Two electrons in a triple well, in one dimension

Two electrons (ħ = m = 1) move in the continuum on the whole line, in the potential v(x) = −3 exp(−(x + 2)²) − 3 exp(−x²) − 3 exp(−(x − 2)²). They have the softened Coulomb repulsion w(r) = 1/√(r² + 0.0625). E is the lowest singlet, and E′ the lowest triplet.

Bounds, including those on v, orbital energies and Onsager's cost, are rounded outwards (lower ones down, upper ones up). Gaps come from the printed numbers.

Cutting the line at ±6 with Neumann conditions can only lower E, and v ≥ −0.001 outside. With one or two electrons out there, their repulsion dropped and the rest bounded as below, the energy is at least −2.555 − 0.001 = −2.556 or −2 × 0.001 = −0.002. So a lower bound for |x| < 6 holds on the whole line, up to −2.556.

Inside the cuts, orbitals 1 to 4 have energies of at least −2.555, −2.211, −1.786, −0.813. Dropping w gives E ≥ −2 × 2.555 = −5.110.

Onsager: w is positive definite, so the two electrons with countercharges 0.4, 0.5 and 0.4 at −2, 0 and 2 have energy ≥ 0, self-terms included. In place of their repulsion, v gains 0.4w(|x + 2|) + 0.5w(|x|) + 0.4w(|x − 2|), at a cost of ½(2 + 0.4² + 0.5² + 0.4²)w(0) + 0.4w(2) + 0.16w(4) ≤ 5.379. The new levels inside the cuts give E ≥ −2 × 1.157 − 5.379 = −7.693, worse than dropping w.

A preliminary trial state gives E ≤ −4.37. Bazley's inequality w ≥ P[P(w + c)⁻¹P]⁻¹P − c holds for any projection P and shift c > 0. If P keeps the orbital products with energy under the cutoff −4.37 + c, all others stay at or above −4.37, and a finite matrix gives the bound. For the orbitals (1,1) alone, ⟨w⟩ ≈ 1.263 would become 1/0.8929 − 0.3 ≈ 0.820 at c = 0.3. The cutoff −4.07 keeps (1,1), (1,2), (1,3) and (2,2), where 1/(w + 0.3) ≈ [[0.893, 0, −0.266, −0.285], [0, 0.832, 0, 0], [−0.266, 0, 0.935, 0.389], [−0.285, 0, 0.389, 1.137]]. From unrounded entries and orbital energies, H becomes [[−4.1373, 0, 0.2679, 0.2275], [0, −3.8635, 0, 0], [0.2679, 0, −3.3365, −0.3796], [0.2275, 0, −0.3796, −3.6542]], which gives −4.384. The best trial state's main configurations in the first eight orbitals have these uncertified weights.
orbitals | energy | in that matrix's lowest state | in the best trial state
(1,1) | −2 × 2.555 = −5.110 | 0.6634 | 0.6135
(2,2) | −2 × 2.211 = −4.422 | 0.1995 | 0.2304
(1,3) | −2.555 − 1.786 = −4.341 | 0.1371 | 0.1530
(3,3) | −2 × 1.786 = −3.572 | left out | 0.0017
(2,4) | −2.211 − 0.813 = −3.024 | left out | 0.0008
(4,4) | −2 × 0.813 = −1.626 | left out | 0.0002
all others | – | under 0.0005 | 0.0004

Rayleigh–Ritz with walls at ±6 gives upper bounds, and gaps are relative to w's effect, 0.736.
c | cutoff | Neumann states | lower | upper | gap | time
0.3 | −4.07 | 4 | −4.384 | −4.366 | 2.4% | 40 ms
2 | −2.37 | 12 | −4.3762 | −4.3711 | 0.69% | 50 ms
5 | 0.63 | 44 | −4.3745 | −4.3731 | 0.19% | 50 ms
10 | 5.63 | 108 | −4.37405 | −4.37361 | 0.060% | 60 ms
30 | 25.63 | 350 | −4.373896 | −4.373857 | 0.0053% | 0.23 s
Neumann cuts at ±3 give −4.584 inside and −3.698 outside, and walls there give −4.202. Neumann cuts at ±4 give −4.379 inside and −2.611 outside, and walls there give −4.369. Altogether −4.373896 ≤ E ≤ −4.373857.

The same method encloses the other state.
state | bound without w (inside the cuts) | main orbitals and weight | lower | upper | minus E
lowest triplet | −4.766 | (1,2), 95% | −4.341218 | −4.341205 | [0.032639, 0.032691]

Other repulsions give:
w | E | E′ − E
0.1/√(r² + 0.0625) | [−4.99079, −4.99077] | [0.27201, 0.27205]
0.25/√(r² + 0.0625) | [−4.83870, −4.83866] | [0.18791, 0.18797]
0.5/√(r² + 0.0625) | [−4.64340, −4.64334] | [0.10096, 0.10104]
1.5/√(r² + 0.0625) | [−4.16848, −4.16845] | [0.01237, 0.01242]